Two-electron density-matrix bounds for H₂BAlH, (5e, 7o)

The model geometry is planar C2v, with these bond lengths in Å: Al–B 2.00; B–H1, B–H2 1.21; Al–H3 1.59. Angles: B–Al–H3 180°, H1–B–Al 120°. H is the Coulomb Hamiltonian of 5 electrons in the 7 natural orbitals of a ²B₁ CASSCF/def2-SVP solution, with 8 inner orbitals (6 a₁, 1 b₁, 1 b₂) kept full. This finite model is defined by its integrals in double precision, and its lower bounds say nothing about the continuum.

Orbitals (C2v labels; main atomic weights; outer means beyond the valence shells):
1 (a₁): σ(B–H); H1/H2 1s 50%, B 2s 26%
2 (b₂): σ(B–H); B 2p 52%, H1/H2 1s 47%
3 (b₁): π(Al–B); Al 3p 57%, B 2p 42%
4 (a₁): σ*(B–H); H1/H2 1s 48%, B 2s 33%
5 (b₂): σ*(B–H); H1/H2 1s 53%, B 2p 44%
6 (b₁): π*(Al–B); B 2p 51%, Al 3p 32%, non-valence 17%
7 (b₂): outer B p

The determinant Φ with occupations |2210000⟩ and unpaired spins up lies at −268.1576 hartree. E is H's lowest doublet eigenvalue, in millihartree (mEh) from there, and −E will be called the correlation energy. How closely does each positivity condition bound E, and what does it forbid?

Energy bounds are rounded outwards (lower ones down, upper ones up). The gaps and percentages that follow come from the printed numbers, and are rounded down where marked ≥.

⟨H⟩ is linear in the one- and two-electron density matrices (the moments), so its minimum under conditions that every state obeys is a lower bound, here certified in interval arithmetic. The minimizing moments are called the optimum. With annihilators a, occupations n = a†a and their total N, ⟨B†B⟩ ≥ 0 for any linear combination B of monomials aa (D), a†a† (Q) or a†a (G). For aaa (T1) or a†aa (T2), the three-electron terms cancel in ⟨B†B + BB†⟩ ≥ 0. With S_z = S = 1/2, the sum rules are ⟨X(N↑ − 3)⟩ = ⟨X(N↓ − 2)⟩ = ⟨XS₊⟩ = 0 for X = 1 or a†a. They fix 3 ↑↑, 6 ↑↓ and 1 ↓↓ electron pairs, and 6, 20 and 10 hole pairs. The 503 distinct moments fill blocks of these sizes.
operators | A₁ | A₂ | B₁ | B₂
D, Q, ΔS_z = 0 | 17 | 12 | 8 | 12
D, Q, ΔS_z = ±1 | 5 | 6 | 4 | 6
G, ΔS_z = 0 | 34 | 24 | 16 | 24
G, ΔS_z = ±1 | 17 | 12 | 8 | 12
T1, ΔS_z = ±1/2 | 36 | 36 | 36 | 39
T1, ΔS_z = ±3/2 | 8 | 12 | 8 | 7
T2, ΔS_z = ±1/2 | 122 | 108 | 122 | 138
T2, ΔS_z = ±3/2 | 36 | 36 | 36 | 39

H couples Φ by V = 127 mEh to a function with occupations |1111100⟩ that lies Δ = 1871 above it, so those two alone reach about Δ/2 − √(V² + Δ²/4) = −8.6. Full CI (124 ²B₁ functions) gives a state Ψ with the leading weights |2210000⟩ 0.974, |1111100⟩ 0.0068, |2010200⟩ 0.0033, |0212000⟩ 0.0033, |2100011⟩ 0.0021, |2012000⟩ 0.0020 and occupations 1.976, 1.976, 0.997, 0.020, 0.016, 0.007, 0.007. Ψ proves E ≤ −39.6075 and is numerically exact, so a lower bound's gap to that is its own slack. Among cheaper upper bounds, CISD (38 functions) gives −38.94, CISDT (87 functions) gives −39.15 and CISDTQ (119 functions) gives −39.6058, with excitations counted by orbital occupations.

In the ladder, Pauli caps each spin orbital at one electron. An eigenvalue is the least value of a condition's mean square over B with coefficients of norm 1, and the last column has those below −10⁻⁵ of the next two conditions, at each optimum.
conditions | E ≥ | gap | gap over −E | seconds | eigenvalues
D | −1233 | 1193.3925 | 3013% | 0.2 | Q −1.5, G −3.8
D+Pauli | −710 | 670.3925 | 1693% | 0.2 | Q −0.98, G −2.0
DQ | −100.2 | 60.5925 | 153% | 0.2 | G −0.22, T1 −0.065
DG | −46.23 | 6.6225 | 17% | 0.4 | Q −0.013, T1 −0.012
DQG | −44.48 | 4.8725 | 12% | 0.4 | T1 −0.0045, T2 −0.0077
DQG+T1 | −41.136 | 1.5285 | 3.9% | 0.9 | T2 −0.0019
DQG+T2 | −39.6610 | 0.0535 | 0.14% | 4.3 | T1 −0.00002
DQG+T1+T2 | −39.6557 | 0.0482 | 0.12% | 4.5 | –

D alone lets orbital 2 [σ(B–H)] hold 2.42 electrons, and Pauli closes 44% of the D gap.

The D+Pauli optimum violates Q, for example on orbitals 1, 2 [σ(B–H)]. Take B₁ = a†₂↑a†₂↓ and B₂ = a†₁↑a†₁↓.
rounded mean of | Ψ | D+Pauli
B₁†B₁ = (1−n₂↑)(1−n₂↓) = 1 − n₂↑ − n₂↓ + n₂↑n₂↓ | 0.007 | 0.482
B₂†B₂ = (1−n₁↑)(1−n₁↓) = 1 − n₁↑ − n₁↓ + n₁↑n₁↓ | 0.007 | 0.445
B₁†B₂ = a₂↓a₂↑a†₁↑a†₁↓ = a†₁↑a†₁↓a₂↓a₂↑ | 0.006 | −1.403
In the last column the cross term's size exceeds the Cauchy–Schwarz limit √(0.482×0.445) = 0.463. For B = B₁ + B₂, ⟨B†B⟩ = 0.482 + 0.445 − 2×1.403 = −1.879, against 0.026 in Ψ. In all, Q closes 91% of the D+Pauli gap. Imposing this 2×2 block alone gives E ≥ −508, or 33% of the gain from Q. All of Q on these 2 orbitals gives E ≥ −285, or 70% of that gain.

The DQ optimum violates G, for example on orbitals 1, 2 [σ(B–H)]. Take B₁ = a†₁↑a₂↓ and B₂ = a†₂↑a₁↓.
rounded mean of | Ψ | DQ
B₁†B₁ = (1−n₁↑)n₂↓ = n₂↓ − n₁↑n₂↓ | 0.008 | −0.002
B₂†B₂ = n₁↓(1−n₂↑) = n₁↓ − n₁↓n₂↑ | 0.008 | −0.002
B₁†B₂ = a†₂↓a₁↑a†₂↑a₁↓ = −a†₂↑a†₂↓a₁↓a₁↑ | −0.006 | −0.020
The last column's −0.002 for B₁ is already impossible, and the cross term makes it worse. For B = B₁ + B₂, ⟨B†B⟩ = −0.002 − 0.002 − 2×0.020 = −0.044, against 0.004 in Ψ. In all, G closes 92% of the DQ gap. Imposing this 2×2 block alone gives E ≥ −98.3, or 3.4% of the gain from G. All of G on these 2 orbitals gives E ≥ −96.4, or 6.8% of that gain.

The DG optimum violates Q, for example on orbitals 1, 2 [σ(B–H)] and 4, 5 [σ*(B–H)]. Take B₁ = a†₅↑a†₅↓, B₂ = a†₄↑a†₄↓, B₃ = a†₁↑a†₁↓ and B₄ = a†₂↑a†₂↓.
rounded mean of | Ψ | DG
B₁†B₁ = (1−n₅↑)(1−n₅↓) = 1 − n₅↑ − n₅↓ + n₅↑n₅↓ | 0.9885 | 0.9885
B₂†B₂ = (1−n₄↑)(1−n₄↓) = 1 − n₄↑ − n₄↓ + n₄↑n₄↓ | 0.9851 | 0.9854
B₃†B₃ = (1−n₁↑)(1−n₁↓) = 1 − n₁↑ − n₁↓ + n₁↑n₁↓ | 0.0071 | 0.0083
B₄†B₄ = (1−n₂↑)(1−n₂↓) = 1 − n₂↑ − n₂↓ + n₂↑n₂↓ | 0.0069 | 0.0066
B₁†B₂ = a₅↓a₅↑a†₄↑a†₄↓ = a†₄↑a†₄↓a₅↓a₅↑ | 0.0042 | 0.0055
B₁†B₃ = a₅↓a₅↑a†₁↑a†₁↓ = a†₁↑a†₁↓a₅↓a₅↑ | −0.0289 | −0.0307
B₁†B₄ = a₅↓a₅↑a†₂↑a†₂↓ = a†₂↑a†₂↓a₅↓a₅↑ | −0.0576 | −0.0691
B₂†B₃ = a₄↓a₄↑a†₁↑a†₁↓ = a†₁↑a†₁↓a₄↓a₄↑ | −0.0576 | −0.0672
B₂†B₄ = a₄↓a₄↑a†₂↑a†₂↓ = a†₂↑a†₂↓a₄↓a₄↑ | −0.0443 | −0.0490
B₃†B₄ = a₁↓a₁↑a†₂↑a†₂↓ = a†₂↑a†₂↓a₁↓a₁↑ | 0.0056 | 0.0003
For B = B₁ + B₂ + 6B₃ + 8B₄, the last column gives ⟨B†B⟩ = 0.9885 + 0.9854 + 36×0.0083 + 64×0.0066 + 2×0.0055 − 12×0.0307 − 16×0.0691 − 12×0.0672 − 16×0.0490 + 96×0.0003 = −0.3295, against 0.5484 in Ψ. In all, Q closes 26% of the DG gap. Imposing this 4×4 block alone gives E ≥ −46.13, or 5.7% of the gain from Q. All of Q on these 4 orbitals gives E ≥ −46.12, or 6.3% of that gain.

The DQG optimum violates T1, for example on orbitals 1 [σ(B–H)], 3 [π(Al–B)] and 6 [π*(Al–B)]. For B = a₆↑a₃↑a₁↓ (braces are anticommutators), {B†, B} = n₁↓n₃↑n₆↑ + (1−n₁↓)(1−n₃↑)(1−n₆↑) = 1 − n₁↓ − n₃↑ − n₆↑ + n₁↓n₃↑ + n₁↓n₆↑ + n₃↑n₆↑ has the mean 0.0006 in Ψ, but −0.0008 in that optimum. In all, T1 closes 69% of the DQG gap. Imposing this inequality alone gains next to nothing. All of T1 on these 3 orbitals gains next to nothing.

The DQG optimum violates T2, for example on orbitals 1, 2 [σ(B–H)] and 7 [outer B p]. Take B₁ = a†₂↓a₇↑a₁↑ and B₂ = a†₁↓a₇↑a₂↑.
rounded mean of | Ψ | DQG
{B₁†, B₁} = n₁↑(1−n₂↓)n₇↑ + (1−n₁↑)n₂↓(1−n₇↑) = n₂↓ − n₁↑n₂↓ + n₁↑n₇↑ − n₂↓n₇↑ | 0.0079 | 0.0038
{B₂†, B₂} = (1−n₁↓)n₂↑n₇↑ + n₁↓(1−n₂↑)(1−n₇↑) | 0.0061 | 0.0036
{B₁†, B₂} = −[n₇↑ + (1−n₇↑)]a†₁↑a†₁↓a₂↓a₂↑ = −a†₁↑a†₁↓a₂↓a₂↑ | −0.0056 | −0.0051
In the last column the cross term's size exceeds the Cauchy–Schwarz limit √(0.0038×0.0036) = 0.0037. For B = B₁ + B₂, ⟨B†B + BB†⟩ = 0.0038 + 0.0036 − 2×0.0051 = −0.0028, against 0.0028 in Ψ. In all, T2 closes 99% of the DQG gap. Imposing this 2×2 block alone gives E ≥ −44.35, or 2.7% of the gain from T2. All of T2 on these 3 orbitals gives E ≥ −44.29, or 3.9% of that gain.

The DQG+T1 optimum violates T2, for example on orbitals 2 [σ(B–H)], 3 [π(Al–B)], 6 [π*(Al–B)] and 7 [outer B p]. Take B₁ = a†₆↓a₃↑a₂↓ and B₂ = a†₆↓a₇↓a₆↑.
rounded mean of | Ψ | DQG+T1
{B₁†, B₁} = n₂↓n₃↑(1−n₆↓) + (1−n₂↓)(1−n₃↑)n₆↓ = n₆↓ + n₂↓n₃↑ − n₂↓n₆↓ − n₃↑n₆↓ | 0.9838 | 0.9829
{B₂†, B₂} = n₆↑(1−n₆↓)n₇↓ + (1−n₆↑)n₆↓(1−n₇↓) | 0.0015 | 0.0008
{B₁†, B₂} = [(1−n₆↓) + n₆↓]a†₂↓a†₃↑a₇↓a₆↑ = a†₂↓a†₃↑a₇↓a₆↑ | 0.0332 | 0.0347
In the last column the cross term's size exceeds the Cauchy–Schwarz limit √(0.9829×0.0008) = 0.0280. For B = B₁ − 21B₂, ⟨B†B + BB†⟩ = 0.9829 + 441×0.0008 − 42×0.0347 = −0.1217, against 0.2509 in Ψ. In all, T2 closes 97% of the DQG+T1 gap. Imposing this 2×2 block alone gives E ≥ −41.127, or 0.6% of the gain from T2. All of T2 on these 4 orbitals gives E ≥ −41.072, or 4.3% of that gain.

The optima's moments, here and above, are uncertified. In this selection, n with no arrow counts both spins, and S is an orbital's spin.
rounded mean of | Ψ | DQG+T1+T2 | DQG+T1 | DQG | DQ
n₁ | 1.976 | 1.976 | 1.975 | 1.972 | 1.952
n₂ | 1.976 | 1.975 | 1.973 | 1.972 | 1.935
n₃ | 0.997 | 0.997 | 0.997 | 0.995 | 0.970
n₄ | 0.020 | 0.020 | 0.021 | 0.023 | 0.045
n₅ | 0.016 | 0.016 | 0.016 | 0.017 | 0.023
n₆ | 0.007 | 0.008 | 0.009 | 0.010 | 0.035
n₇ | 0.007 | 0.008 | 0.008 | 0.011 | 0.041
a†₄↑a†₄↓a₁↓a₁↑ | −0.058 | −0.058 | −0.062 | −0.062 | −0.132
a†₄↑a†₄↓a₂↓a₂↑ | −0.044 | −0.044 | −0.042 | −0.043 | −0.067
a†₆↑a†₆↓a₁↓a₁↑ | −0.040 | −0.040 | −0.044 | −0.054 | −0.077
S₄·S₅ | −0.005 | −0.005 | −0.004 | −0.006 | −0.009
S₁·S₂ | −0.005 | −0.005 | −0.004 | −0.002 | 0.005

So −39.6557 ≤ E ≤ −39.6075. CISD provably holds at least 38.94/44.48 ≥ 87.5% of the correlation energy by DQG, and 38.94/39.6557 ≥ 98.1% by DQG+T1+T2.